Ising model on the stacked triangular lattice, with J₁, J₂, J₃, J₃′ and J₄

The infinite stacked triangular lattice consists of the integer points (x, y, z), with metric R² = x² + xy + y² + 2z². Each site has a spin σ = ±1, and H = Σ J σᵢσⱼ, counting each pair once, with couplings labelled by symmetry class.

class | R² | example | pairs per site
1 | 1 | (0,0,0) to (1,0,0) | 3
2 | 2 | (0,0,0) to (0,0,1) | 1
3 | 3 | (0,0,0) to (1,0,1), Δz = ±1 | 6
3′ | 3 | (0,0,0) to (1,1,0), Δz = 0 | 3
4 | 4 | (0,0,0) to (2,0,0) | 3

Bound the ground-state energy per site, E₀, for (J₁, J₂, J₃, J₃′, J₄) = (3, −2, 1, −1, 2), (3, −2, −1, 2, 1), (20, 7, 6, 21, 16), (6, 3, 2, 1, 1) and (20, −3, −3, 1, 1).

With spatial averages C = ⟨σᵢσⱼ⟩, the energy per site is E = 3J₁C₁ + J₂C₂ + 6J₃C₃ + 3J₃′C₃′ + 3J₄C₄. An inequality that holds in every state of a small cluster can be averaged over all the cluster's symmetry images. That makes it a linear constraint on these moments in any configuration, periodic or not. Below, a, b, c, … are the values on a cluster's sites, in order, and brackets give the classes of their pairs. Each step adds a constraint that the last optimum violates, and minimizes E again. The steps were picked from a wider search, with the final certificate known.

For (3, −2, 1, −1, 2), E = 9C₁ − 2C₂ + 6C₃ − 3C₃′ + 6C₄. Term by term, E ≥ −26 at the moments (C₁, C₂, C₃, C₃′, C₄) = (−1, 1, −1, 1, −1).
On the triangle a (0,0,0), b (0,1,0), c (1,0,1) [ab in class 1; ac, bc in 3], ⟨(a+b+c)²⟩ = 3 + 2C₁ + 4C₃ ≥ 1, as the sum is odd, so L₁ = 1 + C₁ + 2C₃ ≥ 0. It was −2 at the last optimum; now linear programming gives E ≥ −20 at (−1, 1, 0, 1, −1).
On the equilateral triangle a (0,0,0), b (2,0,0), c (0,2,0) [all pairs in class 4], (a+b+c)² ≥ 1 gives L₂ = 1 + 3C₄ ≥ 0. It was −2; now E ≥ −16 at (−1, 1, 0, 1, −1/3).
On (0,0,0), (1,0,0), (0,0,1) [ab in 1; ac in 2; bc in 3], (a+b−c)² ≥ 1 gives L₃ = 1 + C₁ − C₂ − C₃ ≥ 0. It was −1; now E ≥ −14 at (−1, 0, 0, 1, −1/3).
On (0,0,0), (2,0,0), (0,1,0) [ac in 1; bc in 3′; ab in 4], (a−b+c)² ≥ 1 gives L₄ = 1 + C₁ − C₃′ − C₄ ≥ 0. It was −2/3; now E ≥ −12 at (−1, 0, 0, 1/3, −1/3).
The certificate is E + 12 = 4L₁ + 3L₂ + 2L₃ + 3L₄, in which no term is negative. From above, a search of periodic cells suggests σ = +1 only where x − y ≡ 0 mod 3 (3-site cell). Per cell 6 of 9, 0 of 3, 12 of 18, 0 of 9 and 6 of 9 pairs are antiparallel, and the moments are (−1/3, 1, −1/3, 1, −1/3), so E₀ = −12.
Relative to the ordering energy (a uniformly random configuration’s energy minus this one’s), 12, the gap went 117%, 67%, 33%, 17%, 0, and dropping one constraint reopens it to 67% (L₁), 50% (L₂), 17% (L₃) or 17% (L₄). The simpler choice of σ = −1 only where y ≡ 0 mod 2 (2-site cell) has moments (−1/3, 1, −1/3, −1/3, 1), so the certificate's nonzero term is L₂ = 4, and it lies 3·4 = 12 above the lower bound.

For (3, −2, −1, 2, 1), E = 9C₁ − 2C₂ − 6C₃ + 6C₃′ + 3C₄. With L₁ to L₄, E ≥ −20 at (−1, −1, 1, −1, −1/3).
On (0,0,0), (1,1,0), (1,0,1) [ac, bc in 3; ab in 3′], (a+b−c)² ≥ 1 gives L₅ = 1 − 2C₃ + C₃′ ≥ 0. It was −2; now E ≥ −16 at (−1, 0, 0, −1, −1/3).
On (0,0,0), (1,0,0), (0,1,0) [all pairs in class 1], (a+b+c)² ≥ 1 gives L₆ = 1 + 3C₁ ≥ 0. It was −2; now E ≥ −34/3 at (−1/3, 2/3, 0, −1, −1/3).
On (2,0,0), (0,1,0), (1,2,0) [all pairs in class 3′], (a+b+c)² ≥ 1 gives L₇ = 1 + 3C₃′ ≥ 0. It was −2; now E ≥ −26/3 at (−1/3, 1/3, 1/3, −1/3, −1/3).
On a (0,0,0), b (1,0,0), c (0,1,0), d (0,0,1), e (1,0,1) [ab, ac, bc, de in 1; ad, be in 2; ae, bd, cd, ce in 3], ⟨(a+b+c−d−e)²⟩ = 5 + 8C₁ − 4C₂ − 8C₃ ≥ 1, so L₈ = 1 + 2C₁ − C₂ − 2C₃ ≥ 0. It was −2/3; now E ≥ −22/3 at (−1/3, −1/3, 1/3, −1/3, −1/3).
On a (1,−1,0), b (0,0,0), c (2,0,0), d (0,1,0), e (1,1,0) [ab, bd, ce, de in 1; ac, ad, be, cd in 3′; ae, bc in 4], ⟨(a+b+c+d+e)²⟩ = 5 + 8C₁ + 8C₃′ + 4C₄ ≥ 1, so L₉ = 1 + 2C₁ + 2C₃′ + C₄ ≥ 0. It was −2/3; now E ≥ −17/3 at (−1/3, −2/3, 1/2, 0, −1/3).
On a (1,0,0), b (2,0,0), c (0,1,0), d (2,1,0), e (0,2,0), f (1,2,0), g (1,1,1) [ab, ac, bd, ce, df, ef in 1; ag, bg, cg, dg, eg, fg in 3; ad, ae, bc, bf, cf, de in 3′; af, be, cd in 4], ⟨(a+b+c+d+e+f−g)²⟩ = 7 + 12C₁ − 12C₃ + 12C₃′ + 6C₄ ≥ 1, so L₁₀ = 1 + 2C₁ − 2C₃ + 2C₃′ + C₄ ≥ 0. It was −1; now E ≥ −5 at (0, 1, 0, −1/3, −1/3).
The certificate is E + 5 = (3/2)L₈ + (3/2)L₉ + (3/2)L₁₀ + (1/2)(1 − C₂). Take σ = −1 only where 2x − y ≡ 0, 1, 2, 3 mod 8 (8-site cell). Per cell 12 of 24, 0 of 8, 24 of 48, 16 of 24 and 16 of 24 pairs are antiparallel, which matches the optimum, so E₀ = −5.
Relative to the ordering energy, 5, the gap went 300%, 220%, 127%, 73%, 47%, 13%, 0, and dropping one constraint reopens it to 6.7% (L₈), 20% (L₉) or 13% (L₁₀). For general couplings the multipliers are J₃′ − 2J₄ on L₇, (3J₁ − 6J₄)/2 on L₈, (3J₁ + 6J₃)/2 on L₉, (6J₄ − 3J₁ − 6J₃)/2 on L₁₀ and (6J₄ − 3J₁ − 2J₂)/2 on (1 − C₂). Varying J₂ alone, the proof holds for J₂ ≤ −3/2.

For (20, 7, 6, 21, 16), E = 60C₁ + 7C₂ + 36C₃ + 63C₃′ + 48C₄. With L₁ to L₁₀, E ≥ −62 at (0, −1, −1/2, −1/3, −1/3).
On (0,0,0), (2,0,0), (1,0,1) [ac, bc in 3; ab in 4], (a+b+c)² ≥ 1 gives L₁₁ = 1 + 2C₃ + C₄ ≥ 0. It was −1/3; now E ≥ −56 at (−1/9, −1, −4/9, −1/3, −1/9).
On the sites of L₃, (a+b+c)² ≥ 1 gives L₁₂ = 1 + C₁ + C₂ + C₃ ≥ 0. It was −5/9; now E ≥ −161/3 at (0, −2/3, −1/3, −1/3, −1/3).
On the sites of L₁₀, ⟨(a+b+c+d+e+f+g)²⟩ = 7 + 12C₁ + 12C₃ + 12C₃′ + 6C₄ ≥ 1, so L₁₃ = 1 + 2C₁ + 2C₃ + 2C₃′ + C₄ ≥ 0. It was −2/3; now E ≥ −44 at (0, −1, 0, −1/3, −1/3).
The certificate is E + 44 = 6L₂ + L₇ + 6L₁₀ + 24L₁₃ + 7(1 + C₂). Take σ = −1 only where 3x + y + 4z ≡ 0, 1, 3, 6 mod 8 (8-site cell). Per cell 12 of 24, 8 of 8, 24 of 48, 16 of 24 and 16 of 24 pairs are antiparallel, which matches the optimum, so E₀ = −44.
Relative to the ordering energy, 44, the gap went 41%, 27%, 22%, 0, and dropping one constraint reopens it to 27% (L₂), 4.5% (L₇) or 22% (L₁₃). Dropping just L₁₀ costs nothing. As C₁ = −(1/6)L₂ − (1/3)L₇ + (1/4)L₁₀ + (1/4)L₁₃, any configuration within ε of E₀ has −(1/3)ε ≤ C₁ ≤ (1/24)ε.

For (6, 3, 2, 1, 1), E = 18C₁ + 3C₂ + 12C₃ + 3C₃′ + 3C₄. With L₁ to L₁₃, E ≥ −11 at (−1/3, −1/3, −1/3, 1/3, −1/3).
On the sites of L₈, ⟨(a+b+c+d+e)²⟩ = 5 + 8C₁ + 4C₂ + 8C₃ ≥ 1, so L₁₄ = 1 + 2C₁ + C₂ + 2C₃ ≥ 0. It was −2/3; now E ≥ −9 at (−1/3, 1/3, −1/3, 1/3, −1/3).
On a (0,−1,0), b (1,−1,0), c (−1,0,0), d (0,0,0), e (1,0,0), f (−1,1,0), g (0,1,0), k (0,0,1) [ab, ac, ad, bd, be, cd, cf, de, df, dg, eg, fg in 1; dk in 2; ak, bk, ck, ek, fk, gk in 3; ae, af, bc, bg, cg, ef in 3′; ag, bf, ce in 4], ⟨(a+b+c+2d+e+f+g+k)²⟩ = 11 + 36C₁ + 4C₂ + 12C₃ + 12C₃′ + 6C₄ ≥ 1, so L₁₅ = 5 + 18C₁ + 2C₂ + 6C₃ + 6C₃′ + 3C₄ ≥ 0. It was −4/3; now E ≥ −25/3 at (−1/3, 1/3, −1/3, 5/9, −1/3).
The certificate is E + 25/3 = (5/2)L₁ + (1/2)L₂ + (5/6)L₆ + 2L₁₄ + (1/2)L₁₅. Take σ = −1 only where x − y + 3z ≡ 0, 1, 4 mod 6 (6-site cell). Per cell 12 of 18, 2 of 6, 24 of 36, 4 of 18 and 12 of 18 pairs are antiparallel, which matches the optimum, so E₀ = −25/3.
Relative to the ordering energy, 25/3, the gap went 32%, 8.0%, 0, and dropping one constraint reopens it to 8.0% (L₁), 4.2% (L₆), 16% (L₁₄) or 8.0% (L₁₅). Dropping just L₂ costs nothing. For general couplings the multipliers are (6J₃ − 2J₂ − J₃′)/2 on L₁, (2J₄ − J₃′)/2 on L₂, (6J₁ − 2J₂ − 6J₃ − 13J₃′)/6 on L₆, J₂ − J₃′ on L₁₄ and J₃′/2 on L₁₅. Varying J₃ alone, the proof holds for 7/6 ≤ J₃ ≤ 17/6. Below 7/6 the structure is beaten by σ = −1 only where 2x + y + 2z ≡ 0, 1 mod 4 (4-site cell), with moments (−1/3, −1, 1/3, 1/3, −1/3).

For (20, −3, −3, 1, 1), E = 60C₁ − 3C₂ − 18C₃ + 3C₃′ + 3C₄. With L₁ to L₁₅, E ≥ −28 at (−1/3, −1, 2/3, 2/3, −1/3).
On the sites of L₁, (a+b−c)² ≥ 1 gives L₁₆ = 1 + C₁ − 2C₃ ≥ 0. It was −2/3; now E ≥ −25 at (−1/3, −1/3, 1/3, 1/3, −1/3).
On the sites of L₁₅, ⟨(a+b+c+d+e+f+g−2k)²⟩ = 11 + 24C₁ − 4C₂ − 24C₃ + 12C₃′ + 6C₄ ≥ 1, so L₁₇ = 5 + 12C₁ − 2C₂ − 12C₃ + 6C₃′ + 3C₄ ≥ 0. It was −4/3; now E ≥ −73/3 at (−1/3, −1/3, 1/3, 5/9, −1/3).
The certificate is E + 73/3 = (1/2)L₂ + (46/3)L₆ + 2L₈ + 4L₁₆ + (1/2)L₁₇. Take σ = −1 only at (0,0,0), (2,0,0), (0,1,0), (0,0,1), (1,0,1), (0,2,1), with periods (1,1,0), (0,0,2), (3,−3,0) (12-site cell). Per cell 24 of 36, 8 of 12, 24 of 72, 8 of 36 and 24 of 36 pairs are antiparallel, which matches the optimum, so E₀ = −73/3.
Relative to the ordering energy, 73/3, the gap went 15%, 2.7%, 0, and dropping one constraint reopens it to 4.1% (L₂), 30% (L₆), 5.5% (L₈), 11% (L₁₆) or 2.7% (L₁₇). The simpler choice of σ = −1 only where x + 2y − z ≡ 0, 1, 3, 6 mod 8 (8-site cell) has moments (−1/3, −1/2, 1/3, 2/3, −1/3), so the certificate's nonzero terms are L₈ = 1/6 and L₁₇ = 1, and it lies 2·(1/6) + (1/2)·1 = 5/6 above the lower bound.

The searches whose results were kept took 1 s.